A random-field ferromagnet on the square-octagon lattice, repeating every 16 sites

The infinite square-octagon lattice consists of the integer points (x, y) with exactly one coordinate divisible by 3, with metric R² = x² + y². Spins σ = ±1 have H = −Σ J σσ′ − Σ η σ, with bonds on the pairs at R² = 1 and those at 2. The couplings have periods (6,0) and (0,6). A cell's sites are a (1,0), b (2,0), c (4,0), d (5,0), e (0,1), f (3,1), g (0,2), h (3,2), i (1,3), j (2,3), k (4,3), l (5,3), m (0,4), n (3,4), o (0,5), p (3,5). Two letters name a bond, which may cross into the next cell. Unless listed, J = 1 and η = 0.

Sample 1: η = −1 on l; η = 1 on c, o; η = −2 on a, h, n; η = 2 on i; η = 3 on e, g, p.
Sample 2: η = −1 on d; η = 1 on h; η = −2 on i, j; η = −3 on a, c, e, o; η = 3 on g, k, m, n.
Sample 3: η = 1 on a, b, f; η = −2 on e, j, m; η = 2 on p; η = −3 on i, k, l, o; η = 3 on c, n.
Sample 4: η = −1 on l; η = −2 on a; η = 2 on c, p; η = −3 on e, g, i, k, m, o; η = 3 on f, h.

Bound each sample's ground-state energy per cell, E₀, over all configurations of the infinite lattice.

Per cell, E = −S + 2W, where S is the sum of the strengths |J| and |η|, and W is that sum over the broken (positive) terms. A path of bonds between opposite fields, written [a…b], must break a bond or an end's field. If such paths are weighted so that those through each term add to at most its strength, their total weight is at most W. Those tried here repeat no letter and have at most 6 terms.

Sample 1 has S = 44. Its shortest candidates have 3 terms ([ae], [ao], [gl], [np]), and the best weights give W ≥ 4. Breaking ae, ao, gl, np in every cell would pay for these, but gives [abp] no break. Allowing up to 4, 5 terms (14, 32 candidates) gives 6, 7.
The certificate puts weight 1 on [ae], [ao], [np], [cfh], [ijn], [iml], [glkh]. So E₀ ≥ −44 + 2·7 = −30.
Setting σ = +1 on the whole cell breaks a, h, l, n (a single letter is a field), so W = 7 and E₀ = −30. The shortest paths proved 57% of W. A ground state can break terms with spare strength only at zero density, and here these are ab, bf, bp, cd, cp, de, do, eg, gi, hj, kn, mo, e, g, p.

Sample 2 has S = 54. Its shortest candidates have 3 terms ([eg], [gi], [hj], [im], [jn], [mo]), and the best weights give W ≥ 6. Breaking eg, gi, hj, im, jn, mo in every cell would pay for these, but gives [cfh] no break. Allowing up to 4 terms (18 candidates) gives 8.
The certificate puts weight 1 on [eg], [gi], [im], [jn], [mo], [cfh], [cpn], [jhk]. So E₀ ≥ −54 + 2·8 = −38.
Setting σ = +1 only on g, k, l, m, n breaks eg, gi, hk, im, jn, mo, np, h, so W = 8 and E₀ = −38. The shortest paths proved 75% of W. Strength is spare on ab, ae, ao, bf, bp, cd, de, do, gl, ij, kl, kn, lm, a, c, d, e, g, k, m, n, o.

Sample 3 has S = 53. Its shortest candidates have 3 terms ([ae], [ao], [jn], [kn]), and the best weights give W ≥ 3. Breaking jn, kn, a in every cell would pay for these, but gives [bae] no break. Allowing up to 4 terms (15 candidates) gives 6.
The certificate puts weight 1 on [ae], [jn], [kn], [bao], [cdo], [fhk]. So E₀ ≥ −53 + 2·6 = −41.
Setting σ = +1 only on b, c, f, n, p breaks ab, cd, fh, jn, kn, a, so W = 6 and E₀ = −41. The shortest paths proved 50% of W.

Sample 4 has S = 55. Its shortest candidate has 3 terms ([hk]), and the best weights give W ≥ 1. Breaking hk in every cell would pay for it, but gives [abp] no break. Allowing up to 4 terms (9 candidates) gives 5.
The certificate puts weight 1 on [hk], [abp], [cde], [hji], [knp]. So E₀ ≥ −55 + 2·5 = −45.
Setting σ = +1 only on b, c, f, h, p breaks ab, cd, hj, hk, np, so W = 5 and E₀ = −45. The shortest paths proved 20% of W.

All this took 0.06 s.